Replacing the long-range repulsion in a nine-dot piece of the triangular lattice by a short-range lower bound

The dots, with one orbital each, lie on a triangular grid:

 1   2   3   4
   5   6   7
     8   9

The 16 nearest-neighbour bonds are 1–2–3–4, 5–6–7, 8–9, 1–5, 2–5, 2–6, 3–6, 3–7, 4–7, 5–8, 6–8, 6–9 and 7–9. The Hamiltonian is H = −t Σ hᵢⱼ + U Σ nᵢ↑nᵢ↓ + Σ Vᵢⱼnᵢnⱼ, where hᵢⱼ = Σσ (c†ᵢσ cⱼσ + h.c.) hops along a bond. Here t = 1 and U = 20, so energies are in units of t. The last sum has each pair of dots once. At r spacings apart, Vᵢⱼ is 8/r rounded to 0.01.

E₀ is the lowest energy of this finite extended Hubbard model with five electrons. How much of the repulsion can a short-range model keep, while staying below it as an operator?

Bounds are rounded outwards (lower ones down, upper ones up), and the uniform repulsion W is rounded down. Errors come from the printed numbers.

Up to one-body terms the repulsion is ½Σᵢⱼ Vᵢⱼnᵢnⱼ, with Vᵢᵢ = U. Its rows for inequivalent dots are:
dot 1: 20.00, 8.00, 4.00, 2.67, 8.00, 4.62, 3.02, 4.00, 3.02
dot 2: 8.00, 20.00, 8.00, 4.00, 8.00, 8.00, 4.62, 4.62, 4.00
dot 5: 8.00, 8.00, 4.62, 3.02, 20.00, 8.00, 4.00, 8.00, 4.62
dot 6: 4.62, 8.00, 8.00, 4.62, 8.00, 20.00, 8.00, 8.00, 8.00
dot 8: 4.00, 4.62, 4.00, 3.02, 8.00, 8.00, 4.62, 20.00, 8.00

Put xᵢ = nᵢ − ρᵢ, with ρ = (0.97, 0.44, 0.44, 0.97, 0.2, 0.14, 0.2, 0.82, 0.82) rounded from the symmetry-averaged density of H's numerical ground state and adjusted so that Σxᵢ = 0; all eigenvalues below are on such neutral vectors. If V − W is positive semidefinite on them, dropping ½x·(V − W)x can only lower the energy. This is Onsager's argument, and it leaves the repulsion W and a one-body potential. The simpler model's ground state, tried in the full H, also gives an upper bound. A uniform on-site W can be as large as V's least eigenvalue, 9.240, whose charge pattern is (0.00, 0.41, −0.41, 0.00, −0.41, 0.00, 0.41, 0.41, −0.41). With W = 9.24, the dropped term's mean in H's numerical ground state is spread over V's eigenvectors as follows.

eigenvalue v | ⟨x²⟩ along it | ½(v − 9.24)⟨x²⟩
9.240 | 0.3674 | 0.000
9.343 | 0.1524 | 0.008
10.015 | 0.2732 | 0.106
11.250 | 0.2313 | 0.232
13.389 | 0.1209 | 0.251
14.727 | 0.0956 | 0.262
21.192 | 0.0852 | 0.509
24.685 | 0.0898 | 0.693

A small semidefinite program then chooses, for each of two ranges, a W that is positive semidefinite on neutral vectors and makes that mean nearly least, and V − W ⪰ 0 is checked exactly after rounding. The table has one entry of each symmetry class where some W isn't 0.

dot or pair | V | W on-site | W up to one bond
1 | 20.00 | 11.39 | 15.37
2 | 20.00 | 9.24 | 14.82
5 | 20.00 | 8.76 | 13.41
6 | 20.00 | 8.76 | 13.70
8 | 20.00 | 9.62 | 14.53
1–2 | 8.00 | 0 | 3.41
1–5 | 8.00 | 0 | 2.80
2–3 | 8.00 | 0 | 3.25
2–5 | 8.00 | 0 | 2.90
2–6 | 8.00 | 0 | 2.63
5–6 | 8.00 | 0 | 2.21
5–8 | 8.00 | 0 | 2.52
6–8 | 8.00 | 0 | 2.45
8–9 | 8.00 | 0 | 3.47

Each interacting model's energy is certified by Cholesky factorization in every spin sector, in about 1.2 s. The best determinant found gives 41.709, which is 0.635 above the last row's upper bound. Errors are measured from that bound, as shares of this correlation energy.

W | largest eigenvalue of V − W | dropped term's mean in H's state | Σ⟨nᵢ↑nᵢ↓⟩ in the simpler model | E₀ ≥ | E₀ ≤ | lower bound's error
none (Hartree) | 24.69 | 8.603 | 1.25 | 18.740 | 66.053 | 3517%
uniform on-site | 15.45 | 2.061 | 0.14 | 38.095 | 42.137 | 469%
on-site | 14.80 | 1.990 | 0.12 | 38.267 | 42.023 | 442%
up to one bond | 5.08 | 0.404 | 0.07 | 40.640 | 41.105 | 68%
all of V | 0.00 | 0.000 | 0.06 | 41.073 | 41.074 | –

A lower bound loses the dropped mean plus whatever the simpler model gains by relaxing: in the row “uniform on-site”, 2.061 + 0.918 = 2.979. Cutting V off in the fluctuations x, while keeping the one-body potential, isn't safe. Taking U alone or U and the bonds' Vᵢⱼ as W leaves least eigenvalues of −10.76 and −10.65 in V − W, and gives energies of about 45.140 and 40.312, the first of which is above E₀.